Free energy of the four-state Potts antiferromagnet on the martini lattice

The infinite martini lattice has sites A, B, C and D in each cell (x,y). The bonds are A–B, A–C, A–D(0,−1), B–C, B–D(−1,0), C–D and their translates, where a bare letter means cell 0. Each site has one of the colours a, b, c, d, and δᵢⱼ is 1 for equal colours and 0 otherwise. The Boltzmann weight has a factor (1/8)^δᵢⱼ for each bond. Z sums these weights on a box of N sites with free boundaries. Bound p = lim (ln Z)/N, which is −βf per site.

Bounds are rounded outwards (lower ones down, upper ones up). Gaps and percentages come from the printed numbers.

Label sublattices by x − y mod 3, and give the states a, b, c, d independent probabilities (4/7, 2/21, 5/21, 2/21) on A₀, B₂ and C₁; (2/21, 2/21, 5/21, 4/7) on A₁, B₀ and C₂; (2/21, 4/7, 5/21, 2/21) on A₂, B₁ and C₀; (17/42, 1/42, 1/6, 17/42) on D₀; (1/40, 2/5, 7/40, 2/5) on D₁; (17/42, 17/42, 1/6, 1/42) on D₂. By Gibbs–Bogoliubov, p is at least any state's entropy plus its mean log weight, here 1.11283 + 0.22918 ln(1/8), so p ≥ 0.6362.

Order the sites by y, then x, then letter, and write the weight as a product of one factor W per site, which depends on that site and on a few earlier ones, its shield. Summing over the last site turns its W into a number R(shield), and so on backwards, so each site multiplies Z by between min R and max R. Moving a positive factor from some sites in one W to their translates in another leaves p unchanged, and can make R more even. Each site is numbered 0, and its shield 1, 2, … is the first k of its list, but always includes those before the semicolon, with which it interacts.
A: D(0,−1); D(−1,0), D(1,−1), D(2,−1), D(3,−1), D(−2,0), D(4,−1)
B: A, D(−1,0); D(1,−1), D(2,−1), D(3,−1), D(−2,0), D(4,−1)
C: B, A; D(1,−1), D(−1,0), D(2,−1), D(3,−1), D(−2,0)
D: C; D(1,−1), D(−1,0), D(2,−1), D(3,−1), D(−2,0), D(4,−1)
Shield states are listed up to permuting the colours.

With nothing moved, only the sites that interact with site 0 matter.
A: W = (1/8)^δ₀₁, and R = 1/8 + 3 = 25/8 always.
B: W = (1/8)^(δ₀₁ + δ₀₂), so R(aa) = 1/64 + 3 = 193/64, R(ab) = 2×1/8 + 2 = 9/4.
C: W = (1/8)^(δ₀₁ + δ₀₂), so R(aa) = 1/64 + 3 = 193/64, R(ab) = 2×1/8 + 2 = 9/4.
D: W = (1/8)^δ₀₁, and R = 1/8 + 3 = 25/8 always.
Hence 25/8 × 9/4 × 9/4 × 25/8 ≤ e^(4p) ≤ 25/8 × 193/64 × 193/64 × 25/8, and 0.975 ≤ p ≤ 1.122.

At k = 1, move factors from 1,2 of C to 0,1 of B.
A: W = (1/8)^δ₀₁, and R = 1/8 + 3 = 25/8 always.
B: W = (1/8)^(δ₀₁ + δ₀₂) · (4/3)^δ₀₁, so R(aa) = 1/48 + 3 = 145/48, R(ab) = 1/6 + 1/8 + 2 = 55/24.
C: W = (1/8)^(δ₀₁ + δ₀₂) · (3/4)^δ₁₂, so R(aa) = 3/256 + 3×3/4 = 579/256, R(ab) = 2×1/8 + 2 = 9/4.
D: W = (1/8)^δ₀₁, and R = 1/8 + 3 = 25/8 always.
Hence 25/8 × 55/24 × 9/4 × 25/8 ≤ e^(4p) ≤ 25/8 × 145/48 × 579/256 × 25/8, and 0.979 ≤ p ≤ 1.051.

At k = 2, move factors from 1,2 of A to 2,0 of D; 1,2 of B to 0,2 of A and 1,2 of C to 0,1 of B.
A: W = (1/8)^δ₀₁ · (37/34)^δ₁₂ · (29/22)^δ₀₂, so R(aa) = 0.17931 + 3×1.08824 ≈ 3.4440, R(ab) = 0.1250 + 1.3182 + 2 = 3.4432.
B: W = (1/8)^(δ₀₁ + δ₀₂) · (22/29)^δ₁₂ · (55/41)^δ₀₁, so R(aa) = 0.01590 + 3×0.75862 ≈ 2.2918, R(ab) = 0.1677 + 0.1250 + 2 = 2.2927.
C: W = (1/8)^(δ₀₁ + δ₀₂) · (41/55)^δ₁₂, so R(aa) = 0.01165 + 3×0.74545 = 2.2480, R(ab) = 2×0.1250 + 2 = 2.2500.
D: W = (1/8)^δ₀₁ · (34/37)^δ₀₂, so R(aa) = 17/148 + 3 = 461/148, R(ab) = 1/8 + 34/37 + 2 = 901/296.
Hence, rounding outwards, 3.4431 × 2.2917 × 2.2480 × 901/296 ≤ e^(4p) ≤ 3.4441 × 2.2927 × 2.2500 × 461/148, and 0.9972 ≤ p ≤ 1.0034.

At k = 3, move factors from 1,2 of A to 2,0 of D; 1,2 of B to 0,2 of A; 1,2 of C to 0,1 of B and 1,2 of D to 0,3 of C.
A: W = (1/8)^δ₀₁ · (25/23)^δ₁₂ · (29/22)^δ₀₂, so R(aaa) = R(aab) = 0.17910 + 3×1.08696 ≈ 3.4400, R(aba) = R(abb) = R(abc) = 0.1250 + 1.3182 + 2 = 3.4432.
B: W = (1/8)^(δ₀₁ + δ₀₂) · (22/29)^δ₁₂ · (47/35)^δ₀₁, so R(aaa) = R(aab) = 0.01592 + 3×0.75862 ≈ 2.2918, R(aba) = R(abb) = R(abc) = 0.1679 + 0.1250 + 2 = 2.2929.
C: W = (1/8)^(δ₀₁ + δ₀₂) · (35/47)^δ₁₂ · (44/43)^δ₀₃, so R(aaa) = 0.011906 + 3×0.744681 ≈ 2.2459, R(aab) = 0.0116 + 0.7620 + 2×0.7447 = 2.2630, R(aba) = R(abb) = 0.1279 + 0.1250 + 2 = 2.2529, R(abc) = 2×0.1250 + 1.0233 + 1 = 2.2733.
D: W = (1/8)^δ₀₁ · (23/25)^δ₀₂ · (43/44)^δ₁₂, so R(aaa) = R(aab) = 0.11239 + 3×0.97727 = 3.0442, R(aba) = R(abb) = R(abc) = 0.1250 + 0.9200 + 2 = 3.0450.
Hence, rounding outwards, 3.4399 × 2.2917 × 2.2459 × 3.0442 ≤ e^(4p) ≤ 3.4432 × 2.2929 × 2.2733 × 3.0450, and 0.9967 ≤ p ≤ 1.0003.

Next, arbitrary moved factors are optimized for each side separately, the lower one by a local search. The upper bound is then the Markov entropy decomposition, which replaces the entropy per site by that of a site given its shield. Gaps are relative to Δ = p − 0.6065, the gain over uniformly random states, which is 0.392 at the midpoint of the best bounds.
k | shield states | p ≥ | p ≤ | gap/Δ | time
1 | 6 | 0.979 | 1.049 | 18% | 0.08 s
2 | 8 | 0.9975 | 1.0033 | 1.5% | 0.08 s
3 | 20 | 0.99881 | 0.99929 | 0.12% | 0.1 s
4 | 60 | 0.99887 | 0.99900 | 0.033% | 0.1 s
5 | 204 | 0.9989600 | 0.9989696 | 0.0024% | 0.2 s
6 | 748 | 0.9989657 | 0.9989683 | 0.00066% | 0.7 s
7 | 2,860 | 0.99896643 | 0.99896664 | 5.4×10⁻⁵% | 8 s

The Bethe approximation, 1.0160, lies 4.3% of Δ above the best upper bound. At k = 5, the upper bound is 1.122 with nothing moved, no better with one-site factors, 0.999185 with pairs, 0.9989707 with triples and 0.9989696 with four-site factors, as with all factors.

The local distribution that attains the k = 7 upper bound has, uncertified, ⟨δᵢⱼ⟩ = 0.046, against 0.153 in the product state. With the weight (1/8)^(δᵢⱼ) changed to w^(δᵢⱼ), the bounds on p are these.
w | product state ≥ | k = 5 ≥ | k = 5 ≤
1/15 | 0.535 | 0.965618 | 0.965641
1/10 | 0.592 | 0.984875 | 0.984890
1/8 | 0.636 | 0.9989600 | 0.9989696
1/6 | 0.715 | 1.0218088 | 1.0218142
1/5 | 0.782 | 1.0395723 | 1.0395756
1/3 | 0.974 | 1.10673829 | 1.10673870